Order of two Bloch levels at k = (1, 0, 1/2) in a base-centred orthorhombic lattice with space group Cmcm

A particle in the infinite continuum has H = −∇² + V, with

V = 1.5 C₁ − 2 C₂ + 2.5 C₃
C₁ = cos 2z
C₂ = cos x sin y sin z
C₃ = cos x cos y cos 2z

The coordinates are the phases bᵢ·r of the conventional cell's reciprocal basis, so ∇² = ∂x² + 1.5∂y² + 0.5∂z², with energies in units of ħ²b₁²/2m. Reciprocal vectors G = (h, j, l) have integer entries with h + j even, and |G|² = h² + 1.5j² + 0.5l².

At Bloch vector k = (1, 0, 1/2), sector A is odd under (x, y, z) → (−x, y, z) and (x, y, −z + π). Sector B is even under (−x, y, z), and odd under (−x, −y, −z). Bound their lowest levels, E_A and E_B, and Δ = E_B − E_A.

Bounds are rounded outwards (lower ones down, upper ones up), and each term in a sum's upper bound is rounded up. Percentages, and bounds on Δ for this V, come from the printed numbers.

Term by term V ≥ −(1.5×1 + 2×1 + 2.5×1) = −6, and subdividing the cell proves V ≥ v = −4.71.

Sector A has symmetrized waves of kinetic energy 1.125, 2.125, 4.125, …, of which nine are needed.

function | kinetic energy t | mean square
f₁ = sin x cos(z/2) − sin x sin(z/2) | 1.125 | 1/2
f₂ = sin x cos(3z/2) + sin x sin(3z/2) | 2.125 | 1/2
f₃ = sin x cos(5z/2) − sin x sin(5z/2) | 4.125 | 1/2
f₄ = sin 2x sin(y + z/2) − sin 2x cos(y − z/2) | 5.625 | 1/2
f₅ = sin 2x cos(y + z/2) + sin 2x sin(y − z/2) | 5.625 | 1/2
f₆ = sin 2x sin(y + 3z/2) + sin 2x cos(y − 3z/2) | 6.625 | 1/2
f₇ = sin 2x cos(y + 3z/2) − sin 2x sin(y − 3z/2) | 6.625 | 1/2
f₈ = sin 2x sin(y + 5z/2) − sin 2x cos(y − 5z/2) | 8.625 | 1/2
f₉ = sin 2x cos(y + 5z/2) + sin 2x sin(y − 5z/2) | 8.625 | 1/2

C₁f₁ = (1/2) f₂ + (1/2) f₃
C₂f₁ = −(1/8) f₄ − (1/8) f₅ + (1/8) f₆ − (1/8) f₇
C₃f₁ = (1/8) f₆ + (1/8) f₇ − (1/8) f₈ + (1/8) f₉
Vf₁ = 0.75 f₂ + 0.75 f₃ + 0.25 f₄ + 0.25 f₅ + 0.0625 f₆ + 0.5625 f₇ − 0.3125 f₈ + 0.3125 f₉

So f₁ has energy θ = 1.125, and squared couplings (after normalization) w₂ = 0.75² = 0.5625, w₃ = 0.75² = 0.5625, w₄ = 0.25² = 0.0625, w₅ = 0.25² = 0.0625, w₆ = 0.0625² = 1/256, w₇ = 0.5625² = 81/256, w₈ = 0.3125² = 25/256 and w₉ = 0.3125² = 25/256. W = V − v is nonnegative with mean 4.71 in f₁, so Cauchy–Schwarz gives W ≥ |Wf₁⟩⟨Wf₁|/⟨f₁, Wf₁⟩ (Aronszajn). This rank-one term lifts the lowest level of −∇² + v from −3.585 to at least E, for any E between that and the next level, −2.585, at which Σ w/(t + v − E) ≤ 4.71²/(E + 3.585) − 4.71. At E = −2.62 the left side is 0.5625/0.035 + 0.5625/2.035 + 0.125/3.535 + 0.3203125/4.535 + 0.1953125/6.535 ≤ 16.072 + 0.277 + 0.036 + 0.071 + 0.030 = 16.486 and the right is at least 18.278, so E_A ≥ −2.62. V averages 0 in f₂, so f₁ + u f₂ has energy (1.125 + 1.5 u + 2.125 u²)/(1 + u²), and u = −0.54 gives E_A ≤ 0.73.

Sector B starts at t = 1.125, 1.625, 1.625, …, of which 15 are needed.

function | t | mean square
g₁ = cos x sin(z/2) | 1.125 | 1/4
g₂ = sin(y + z/2) | 1.625 | 1/2
g₃ = sin(y − z/2) | 1.625 | 1/2
g₄ = cos x sin(3z/2) | 2.125 | 1/4
g₅ = sin(y + 3z/2) | 2.625 | 1/2
g₆ = sin(y − 3z/2) | 2.625 | 1/2
g₇ = cos x sin(5z/2) | 4.125 | 1/4
g₈ = sin(y + 5z/2) | 4.625 | 1/2
g₉ = sin(y − 5z/2) | 4.625 | 1/2
g₁₀ = cos 2x sin(y + z/2) | 5.625 | 1/4
g₁₁ = cos 2x sin(y − z/2) | 5.625 | 1/4
g₁₂ = cos 2x sin(y + 3z/2) | 6.625 | 1/4
g₁₃ = cos 2x sin(y − 3z/2) | 6.625 | 1/4
g₁₄ = cos 2x sin(y + 5z/2) | 8.625 | 1/4
g₁₅ = cos 2x sin(y − 5z/2) | 8.625 | 1/4

C₁g₁ = −(1/2) g₄ + (1/2) g₇
C₂g₁ = (1/8) g₂ + (1/8) g₃ − (1/8) g₅ − (1/8) g₆ + (1/8) g₁₀ + (1/8) g₁₁ − (1/8) g₁₂ − (1/8) g₁₃
C₃g₁ = −(1/8) g₅ + (1/8) g₆ + (1/8) g₈ − (1/8) g₉ − (1/8) g₁₂ + (1/8) g₁₃ + (1/8) g₁₄ − (1/8) g₁₅
Vg₁ = −0.25 g₂ − 0.25 g₃ − 0.75 g₄ − 0.0625 g₅ + 0.5625 g₆ + 0.75 g₇ + 0.3125 g₈ − 0.3125 g₉ − 0.25 g₁₀ − 0.25 g₁₁ − 0.0625 g₁₂ + 0.5625 g₁₃ + 0.3125 g₁₄ − 0.3125 g₁₅

Here θ = 1.125, and w₂ = 0.25²×2 = 0.125, w₃ = 0.25²×2 = 0.125, w₄ = 0.75² = 0.5625, w₅ = 0.0625²×2 = 0.0078125, w₆ = 0.5625²×2 = 0.6328125, w₇ = 0.75² = 0.5625, w₈ = 0.3125²×2 = 0.1953125, w₉ = 0.3125²×2 = 0.1953125, w₁₀ = 0.25² = 0.0625, w₁₁ = 0.25² = 0.0625, w₁₂ = 0.0625² = 1/256, w₁₃ = 0.5625² = 81/256, w₁₄ = 0.3125² = 25/256 and w₁₅ = 0.3125² = 25/256. Now W has mean 4.71, and E = −3.1 lies between −3.585 and −3.085. The sum is 0.25/0.015 + 0.5625/0.515 + 0.640625/1.015 + 0.5625/2.515 + 0.390625/3.015 + 0.125/4.015 + 0.3203125/5.015 + 0.1953125/7.015 ≤ 16.667 + 1.093 + 0.632 + 0.224 + 0.130 + 0.032 + 0.064 + 0.028 = 18.870, against 4.71²/0.485 − 4.71 ≥ 41.03, so E_B ≥ −3.1. V averages 0 in g₄, so g₁ + u g₄ has energy (1.125 − 1.5 u + 2.125 u²)/(1 + u²), and u = 0.54 gives E_B ≤ 0.73.

So far −3.83 ≤ Δ ≤ 3.35, which leaves the order open. Now let P project on a sector's n functions of least kinetic energy, listed above or not. Ritz's upper bound ignores the rest. Schur's lower bound keeps the couplings to them, but lowers V to −4.71 among them. Aronszajn's lowers W = V + 4.71 ≥ 0 to WP(PWP)⁻¹PW, and also bounds the second level, which Temple's inequality needs.

sector | n | Ritz (upper) | Schur | Aronszajn | Temple | (upper − best lower)/splitting | time
A | 1 | 1.13 | −2.75 | −2.62 | no bound | 388% | 4 ms
A | 3 | 0.60 | −0.01 | 0.07 | −2.78 | 55% | 4 ms
A | 7 | 0.48 | 0.31 | 0.33 | 0.10 | 16% | 4 ms
A | 18 | 0.423 | 0.399 | 0.401 | 0.337 | 2.3% | 5 ms
A | 40 | 0.40877 | 0.40826 | 0.40828 | 0.40452 | 0.051% | 8 ms
A | 88 | 0.4083664 | 0.4083638 | 0.4083639 | 0.4083272 | 0.00026% | 18 ms
B | 1 | 1.13 | −3.20 | −3.10 | no bound | 438% | 5 ms
B | 3 | 0.82 | −3.11 | −2.65 | no bound | 359% | 5 ms
B | 7 | −0.19 | −1.19 | −1.00 | no bound | 84% | 5 ms
B | 16 | −0.45 | −0.65 | −0.62 | −1.18 | 18% | 6 ms
B | 36 | −0.5525 | −0.5588 | −0.5583 | −0.6057 | 0.60% | 9 ms
B | 84 | −0.557194 | −0.557282 | −0.557278 | −0.558583 | 0.0087% | 21 ms
B | 187 | −0.55726841 | −0.55726860 | −0.55726860 | −0.55727356 | 2.0×10⁻⁵% | 71 ms

Hence −0.96563500 ≤ Δ ≤ −0.96563231, and B is lower. Among all the levels at this k (uncertified), E_A is shared by bands 3 and 4 and E_B is shared by bands 1 and 2.

First-order perturbation theory gives Δ = 0, missing the splitting. Second order gives 1.125 − 0.5625/1 − 0.5625/3 − 0.125/4.5 − 0.3203125/5.5 − 0.1953125/7.5 ≈ 0.263 for A, which is provably too low, by about 15% of |Δ|. For B it gives 1.125 − 0.25/0.5 − 0.5625/1 − 0.640625/1.5 − 0.5625/3 − 0.390625/3.5 − 0.125/4.5 − 0.3203125/5.5 − 0.1953125/7.5 ≈ −0.776, which is provably too low, by about 23% of |Δ|.

By Hellmann–Feynman, ⟨C⟩ is a level's slope in that term's amplitude. Every term has mean 0 in f₁ and g₁. The means in the converged states are uncertified, and the last column is proved.

term | mean in state A | in state B | Δ without the term
C₁ | −0.60 | −0.69 | [−0.675, −0.674]
C₂ | 0.09 | 0.39 | [−0.597, −0.596]
C₃ | −0.07 | −0.29 | [−0.654, −0.653]